Magnetization steps of spins 1/2 on a polyhedron of 12 triangles and 8 quadrilaterals

All 16 sites have spin s = 1/2. H = Σ J Sᵢ·Sⱼ over 34 bonds:
J = 1 on the path 1–2–…–16, 1–5, 1–8, 2–5, 2–8, 3–9, 3–14, 4–10, 4–12, 5–7, 5–8, 6–8, 7–10, 9–15, 11–13, 11–14, 11–15, 11–16, 12–14, 14–16
Bound the lowest energy E(S) of each total spin. With M the total Sᶻ, which M are provably the ground state's in H − hM?

Bounds on E(S) are rounded outwards (lower ones down, upper ones up), and the largest ε is rounded up. Gaps, steps and percentages come from the printed numbers.

The polarized state has E(8) = 34×0.25 = 8.5. A magnon Σ uᵢS⁻ᵢ lowers this by ε if εuᵢ = Σⱼ J sⱼ(uᵢ − uⱼ). Here Σⱼ J sⱼ is 1.5 on {1,6,13,16}, 2 on {2,3,4,7,9,10,12,15} and 3 on {5,8,11,14}, which leads to ε(ε³ − 7ε² + 15ε − 19/2)(ε⁴ − 9ε³ + 27ε² − (59/2)ε + 27/4)(ε⁴ − 9ε³ + (57/2)ε² − (75/2)ε + 69/4)² = 0. The largest ε is the top root of ε⁴ − 9ε³ + 27ε² − (59/2)ε + 27/4, just under 3.9198. Magnons are bosons whose hard cores and SᶻSᶻ repulsion (J > 0) only raise the energy, so E(8 − k) ≥ 8.5 − 3.9198k, and ε is the saturation field.

For S = 4, split H − 2.7M into solvable pieces and their symmetry images, whose minima add up to a lower bound. S(A) sums the spins on the sites A, and a ⊗ b → c gives the sizes of two spins and of their sum. M′ is a piece's own M:
  0.5 S₁·S₂ − 0.5M′ is least at 1/2 ⊗ 1/2 → 0: 0.5×(−0.75) − 0.5×0 = −0.375; likewise S₆·S₇, S₁₂·S₁₃ and S₁₅·S₁₆
  0.4 S₂·S₃ − 0.4M′ is least at 1/2 ⊗ 1/2 → 0: 0.4×(−0.75) − 0.4×0 = −0.3; likewise S₄·S₁₂, S₇·S₁₀ and S₉·S₁₅
  0.1 S₅·S(1,4) − 0.15M′ is least at 1/2 ⊗ 1 → 1/2: 0.1×(−1) − 0.15×(1/2) = −0.175 [8 images]
  0.2 S₅·S(1,4,6) − 0.35M′ is least at 1/2 ⊗ 3/2 → 1: 0.2×(−1.25) − 0.35×1 = −0.6; likewise S₈·S(1,6,9), S₁₁·S(10,13,16) and S₁₄·S(3,13,16)
  0.1 S₅·S(1,2,6,7) − 0.25M′ is least at 1/2 ⊗ 2 → 3/2: 0.1×(−1.5) − 0.25×(3/2) = −0.525; likewise S₈·S(1,2,6,7), S₁₁·S(12,13,15,16) and S₁₄·S(12,13,15,16)
  0.25 S(1,2,5,8)² − 0.5M′ is least at spin 0: 0.25×0 − 0.5×0 = 0; likewise S(5,6,7,8)², S(11,12,13,14)² and S(11,14,15,16)²
  0.3 S(2,4)·S(3,5) − 0.3M′ is least at 1 ⊗ 1 → 0: 0.3×(−2) − 0.3×0 = −0.6 [8 images]
  0.4 S(3,10)·S(4,9) − 0.45M′ is least at 1 ⊗ 1 → 1: 0.4×(−1) − 0.45×1 = −0.85
  0.1 S(5,8)·S(1,2,6,7) − 0.2M′ is least at 1 ⊗ 2 → 1: 0.1×(−3) − 0.2×1 = −0.5; likewise S(11,14)·S(12,13,15,16)
Bonds in several pieces get their full J: 2×0.5 = 1 on 1–2, 5–8; 0.5 + 0.2 + 3×0.1 = 1 on 1–5; 0.4 + 2×0.3 = 1 on 2–3, 3–4; 0.5 + 0.3 + 2×0.1 = 1 on 2–5; 2×0.3 + 0.2 + 2×0.1 = 1 on 3–14 (and bonds equivalent by symmetry). The pieces' fields total 2×0.5 + 2×0.35 + 2×0.25 + 0.2 + 2×0.15 = 2.7 on 1, 6, 13, 16; 2×0.5 + 0.4 + 2×0.3 + 2×0.25 + 0.2 = 2.7 on 2, 7, 12, 15; 0.45 + 0.4 + 0.35 + 4×0.3 + 2×0.15 = 2.7 on 3, 4, 9, 10; 2×0.5 + 0.35 + 2×0.3 + 0.25 + 0.2 + 2×0.15 = 2.7 on 5, 8, 11, 14. Subtract the squares' s(s+1) terms, 3. The sum is −4×0.375 − 4×0.3 − 8×0.175 − 4×0.6 − 4×0.525 − 8×0.6 − 0.85 − 2×0.5 − 3 = −18.25, so at M = S, E(S) ≥ −18.25 + 2.7S.

A moment bound minimizes ⟨H⟩ requiring only ⟨O†O⟩ ≥ 0 for spin polynomials O of a given degree, and that S² acts as S(S+1) in the moments used. From degree 2 it also uses two facts about a sector's lowest state: ⟨[H, Sᵢ·Sⱼ×Sₖ]⟩ = 0, and ⟨[O, [H, O]]⟩ ≥ 0 for O = Σ c Sᵢ·Sⱼ. At S = 4 the sizes are 26 (<0.1 s) and 826 (2 s) moments. Certified bounds on E(S), with the pieces retuned for each S:
S | multiplets | magnons ≥ | pieces ≥ | degree 1 ≥ | degree 2 ≥ | trial ≤
7 | 15 | 4.580 | 4.250 | −6.815 | 4.549 | 4.581
6 | 104 | 0.660 | 0.000 | −9.850 | 0.837 | 0.991
5 | 440 | −3.260 | −4.206 | −12.277 | −2.349 | −2.165
4 | 1260 | −7.180 | −7.443 | −14.088 | −4.929 | −4.746
3 | 2548 | −11.099 | −9.542 | −15.316 | −6.796 | −6.605
2 | 3640 | −15.019 | −10.750 | −16.043 | −7.982 | −7.800
1 | 3432 | −18.939 | −10.834 | −16.389 | −8.481 | −8.309
0 | 1430 | −22.859 | −10.834 | −16.501 | −8.511 | −8.403

Relative to the spectrum's width, about 8.5 + 8.403 = 16.903, the worst gaps to the trial energies are 86% for magnons (at S = 0), 17% for pieces (at S = 2), 67% for degree 1 (at S = 7) and 1.1% for degree 2 (at S = 3).

M = S is lowest wherever its trial energy − hS is below the lower bound − hS′ of every other spin S′. That proves these steps below saturation:
  M = 1 between h = −8.309 + 8.511 = 0.202 and −7.982 + 8.309 = 0.327
  M = 2 between h = −7.8 + 8.481 = 0.681 and −6.796 + 7.8 = 1.004
  M = 3 between h = −6.605 + 7.982 = 1.377 and −4.929 + 6.605 = 1.676
  M = 4 between h = −4.746 + 6.796 = 2.05 and −2.349 + 4.746 = 2.397
  M = 5 between h = −2.165 + 4.929 = 2.764 and 0.837 + 2.165 = 3.002
  M = 6 between h = 0.991 + 2.349 = 3.34 and 4.58 − 0.991 = 3.589
  M = 7 between h = 4.581 − 0.837 = 3.744 and 8.5 − 4.581 = 3.919
The widest of these, at 1/2 of the full M, spans 8.9% of the saturation field. The table leaves M = 0 undecided.